The spin population of B in quartet BP⁺ from energy bounds alone

BP⁺ has a bond of 1.86 Å, with z pointing from B to P. Ĥ is the Coulomb Hamiltonian of 7 electrons (12 more are frozen) in 8 orbitals: 5σ² 6σ² 7σ¹ 2π² of Hartree–Fock (ROHF) in cc-pVTZ, and the 3 virtual combinations closest to the STO-3G space. Its rounded integrals define a finite-basis problem, not the continuum one. Energies are in mEh, with totals counted from E(ROHF) = −365.016 Eh. The spin-averaged Fock levels are 5σ −1081 (67% on P), 6σ −759 (71% on P), 7σ −455 (91% on B), 2π −453 (77% on P), 3π −84 (77% on B) and 8σ 207 (54% on P). Percentages are uncertified weights of orbitals on atoms and, below, of vectors in excitations i → a of the ROHF determinant (only the largest are listed).

ψ is the lowest of 352 ⁴A₂ states (in C₂v), and A is the spin population of B, n↑ − n↓ on that atom for the largest S_z. Operators are projected on these states. Atomic orbitals are the valence STO-3G functions, projected on the active orbitals and Löwdin-orthogonalized. Enclose ⟨A⟩ in ψ from the concavity of the lowest energy of Ĥ + λA, using a sharp floor under the second level and these trial states, found anew at each λ in fixed orbitals: configuration interaction truncated by excitation rank. Bounds are rounded outwards. Widths are taken from the printed bounds; other table entries, intermediate steps and diagnostics use unrounded values.

As exceptions, the worked example's bounds on ⟨A⟩, its δ, each λ* and ratios quoted in the text come from the printed numbers. The Ritz bound U is rounded up, and Temple's L down.

Shell by shell, ROHF gives 0.9128 (7σ) + 2×0.2239 (2π) ≈ 1.361. A's spectrum lies between A₋ = −1 and A₊ = 4. With ψ as a trial state, the lowest ⁴A₂ level of Ĥ + λ(A − 1.36) obeys E₀(λ) ≤ E₀(0) + λ(⟨A⟩ − 1.36). So ⟨A⟩ is enclosed by a Ritz bound U ≥ E₀(0) and Temple's L = E − σ²/(β − E) ≤ E₀(±λ), where E and σ are a trial state's mean energy and spread. β is the second level (at λ = 0, 61% 6σ → 7σ) rounded down, and is proved by an untimed Cholesky factorization after lifting the lowest state. λ is in mEh.

CISDT (220 functions) has U = −53.97. At λ = 50, L = −63.121 − 31.481²/(87 + 63.121) ≈ −69.73, so ⟨A⟩ ≥ 1.36 + (−69.73 + 53.97)/50 ≈ 1.04. At λ = −50, L = −60.337 − 39.636²/(110 + 60.337) ≈ −69.56, so ⟨A⟩ ≤ 1.36 + (−53.97 + 69.56)/50 ≈ 1.68.
λ | E | σ | β | L | ⟨A⟩
−200 | −161.49 | 58.6 | 2 | −182.51 | ≤ 2.01
−100 | −81.46 | 45.8 | 77 | −94.71 | ≤ 1.77
−50 | −60.34 | 39.6 | 110 | −69.56 | ≤ 1.68
−20 | −54.68 | 36.2 | 127 | −61.91 | ≤ 1.76
−10 | −54.02 | 35.2 | 123 | −61.02 | ≤ 2.07
0 | −53.98 | 34.2 | 119 | −60.76 | –
10 | −54.56 | 33.4 | 113 | −61.22 | ≥ 0.63
20 | −55.77 | 32.7 | 107 | −62.33 | ≥ 0.94
50 | −63.12 | 31.5 | 87 | −69.73 | ≥ 1.04
100 | −87.50 | 34.6 | 48 | −96.34 | ≥ 0.93
200 | −176.48 | 58.8 | −35 | −200.90 | ≥ 0.62

Summed over excited states, the uncertified curvature −E₀″(0) is χ = 2×0.632²/174 (61% 6σ → 7σ) + 2×0.311²/263 (62% 2π → 3π) + 2×0.242²/491 (19% 6σ → 8σ) + … ≈ 0.00629. If the uncertainty δ = U − L(0) = 6.79 and χ stayed constant, ±λ would give a width of 2δ/λ + χλ, which is least, 0.58, at λ* = √(13.58/0.00629) ≈ 46. Of the actual 0.64, rounding aside, about 50% comes from curvature, 46% from the errors of L and the rest from the error of U.

For each trial space, trying round λ in a range set by λ*, the excitation gap and A's spread, and with the width in units of 0.0239, the distance from ROHF's 1.3607 to the uncertified true 1.3368:
trial | dimension | ms each | δ | λ* | best λ tried | lower | upper | width
ROHF | 1 | <0.1 | 440 | 370 | 50, −100 | A₋ | A₊ | 210
CIS | 14 | 0.2 | 390 | 350 | ±200 | A₋ | A₊ | 210
CISD | 83 | 0.3 | 24 | 87 | ±50 | 0.4 | 2.0 | 67
CISDT | 220 | 2 | 6.8 | 46 | ±50 | 1.04 | 1.68 | 27
CISDTQ | 330 | 4 | 0.28 | 9.4 | ±10 | 1.27 | 1.40 | 5.4

From CISDT to CISDTQ, δ shrinks 24-fold and the width 4.9-fold. Every interval contains the ROHF value, 1.361, so the direction of the correlation shift is not decided. ⟨A⟩ is positive, as CISD is the first to prove. Of the uncertified shift, −0.0239, changes of spin occupation (chiefly 5σ +0.009, 6σ +0.026, 7σ −0.038, 2π −0.053 and 3π +0.048) supply 0.0046. The other −0.0285 is off-diagonal, A_pq times the spin density matrix, with its largest terms from 2π–3π (4×0.417×0.0316 ≈ 0.053), 5σ–8σ (2×0.360×(−0.0478) ≈ −0.034) and 6σ–7σ (2×0.196×(−0.0623) ≈ −0.024).

Varying B–P, with new orbitals but λ kept near its best value above, CISDTQ gives:
B–P | ROHF value | β − U | δ | λ | lower | upper
1.60 Å | 1.665 | 212 | 0.14 | ±10 | 1.600 | 1.673
1.86 Å | 1.361 | 174 | 0.28 | ±10 | 1.27 | 1.40
2.20 Å | 0.9 | 136 | 0.24 | ±10 | 0.77 | 0.89
2.50 Å | 0.442 | 137 | 0.083 | ±5 | 0.456 | 0.511
3.00 Å | 0.204 | 152 | 0.015 | ±5 | 0.214 | 0.232

So ⟨A⟩ falls at each step from 1.60 Å to 3.00 Å.